Is there a gap in a qubit chain with the move 0001 ↔ 0010?

Each site of an infinite chain has the states |0⟩, |1⟩, and H = Σhᵢ, where hᵢ acts on 4 consecutive sites as P₁ + (1/2)P₂, with orthogonal projectors on
P₁: 2|0001⟩ − 3|0010⟩
P₂: |1000⟩
Bound Δ, the infimum of the positive spectrum over all finite defects and domain walls between zero-energy states.

All bounds are rounded outwards (lower ones down, upper ones up). The percentage width comes from the printed bounds, as does the percentage after “at least”, which is rounded down.

The moves conserve the count N(1). Up to period 3, the repeating patterns on which no term acts are 0, 1, 01 and 011.

Upper bounds. H maps a finite defect in such patterns only to other shapes and positions of it, and any positive level among these is at least Δ (z is the Bloch phase per step, tried at ±1). A search of hundreds of defects for low levels gave these examples:
- …000 1 000… only hops, in steps of 1. On it 26H = 39 − 12z − 12z⁻¹. At z = 1 this is 15/26.
- …111 000… cannot move. On it H = 1/2.
- …111 000 111… and …111 0010 111… form a closed class, which stays in place. On it 26H = [[21,−12], [−12,18]]. Here the lowest level is (39 − 3√65)/52 ≤ 0.2849.
- …000 111… reaches more than 1000 shapes. Keeping 3, 10, 40, 200, 1000 of them, always adding the narrowest neighbour (widths up to 3, 6, 8, 11, 14), and minimizing ⟨H²⟩/⟨H⟩, which ignores zero modes, gives Δ ≤ 0.348, 0.0228, 0.01485, 0.0146764, 0.0146761.

On 5 sites, h₁+h₂ splits the strings on which it acts into connected classes:
00001 00010 00100: [[4,−6,0], [−6,13,−6], [0,−6,9]]/13, eigenvalues 0, 7/13, 19/13
00011 00101: [[4,−6], [−6,9]]/13, eigenvalues 0, 1
01000 (and 2 more with this spectrum): 1/2
10001 10010: [[21,−12], [−12,18]]/26, characteristic polynomial 26x² − 39x + 9, eigenvalues (39 − 3√65)/52, (39 + 3√65)/52

On 7 sites, h₁+h₂+h₃+h₄ has these lowest classes:
0000001 0000010 0000100 0001000 0010000: [[8,−12,0,0,0], [−12,26,−12,0,0], [0,−12,26,−12,0], [0,0,−12,39,−12], [0,0,0,−12,31]]/26, eigenvalues 0.0145, 0.527, 0.962, 1.47, …
0000011 0000101 0000110 0001001 0001010 0010001 0010010: [[8,−12,0,0,0,0,0], [−12,26,0,−12,0,0,0], [0,0,8,0,−12,0,0], [0,−12,0,26,0,−12,0], [0,0,−12,0,26,0,−12], [0,0,0,−12,0,39,−12], [0,0,0,0,−12,−12,36]]/26, eigenvalues 0.0121, 0.0384, 0.531, 0.851, …
0011000 (and 11 more with this spectrum): 1/2
0100001 0100010 0100100 (and 2 more with this spectrum): [[21,−12,0], [−12,39,−12], [0,−12,18]]/26, characteristic polynomial 676x³ − 2028x² + 1611x − 351, eigenvalues 0.366, 0.756, 1.88
0100011 0100101 (and 6 more with this spectrum): [[21,−12], [−12,18]]/26, characteristic polynomial 26x² − 39x + 9, eigenvalues (39 − 3√65)/52, (39 + 3√65)/52
1000001 1000010 1000100 1001000: [[21,−12,0,0], [−12,39,−12,0], [0,−12,39,−12], [0,0,−12,31]]/26, characteristic polynomial (2x − 1)(2x − 3)(676x² − 2028x + 1233), eigenvalues 1/2, (39 − 12√2)/26, 3/2, (39 + 12√2)/26

Lower bounds. Let εₘ be the least nonzero level of m consecutive terms with open ends. Terms more than 3 apart commute, so their products are ≥ 0, and ‖h‖ ≤ 1. Squaring the block and adding its translates, as Knabe did, then gives Δ ≥ (mεₘ − 3²)/(m − 3), which no length below makes positive. More flexibly, a semidefinite program makes Σᵢⱼhᵢhⱼ/(m − |i − j|) − γΣhᵢ/m + Y⊗1 − 1⊗Y ≥ 0 on the block, where Y acts on the excited states of m − 1 terms, within each class of strings that they connect. Over all translates Y cancels and only distant products are missing, so H² ≥ γH and Δ ≥ γ.
m | largest matrix | εₘ ≥ | in the class of | unknowns in Y | γ | seconds
4 | 7 | 0.0121 | 0000011 | 36 | fails (≈ −0.69) | 0.06
5 | 12 | 0.0121 | 00000111 | 111 | 0.00730 | 0.3
6 | 18 | 0.0121 | 000001110 | 315 | 0.0129 | 0.8
7 | 30 | 0.0121 | 0000011100 | 848 | 0.01446 | 2
8 | 55 | 0.0121 | 00000111001 | 2382 | 0.0146755 | 10
9 | 88 | 0.0121 | 000001110011 | – | not run | 0.2

What mattered at m = 7. Each version of that inequality is limited by a worst block state (uncertified), whose products at distance 0, 1, … add up to about the best γ, in units of its energy. With Y = 0 it has 50, 7, 1, 42, ≈0, ≈0, ≈0% of its energy on successive terms (averaged over degenerate states), whereas Y forces equal shares.
version | % of its energy in the leading parts of h | products by distance | γ
Y = 0 | P₁: 100, the rest: <1 | 0.999, −0.181, −0.030, −1.346, ≈0, ≈0, ≈0 | none
no products beyond distance 3 | P₁: 98, P₂: 2 | 0.992, −0.462, 0.014, −0.678 | none
full | P₁: 63, P₂: 37 | 0.8142, −0.4177, −0.4796, 0.0956, 0.0011, 0.0002, 0.0007 | 0.01446

So 0.0146755 ≤ Δ ≤ 0.0146761, a width of 0.0041% of the upper bound. The level ε₉ ≤ 0.0122, with 30, 11, 58, 1, ≈0, ≈0, ≈0, ≈0, ≈0% of its energy on successive terms (averaged over its degenerate states), lies at least 16% below Δ: the ends put it inside the bulk gap.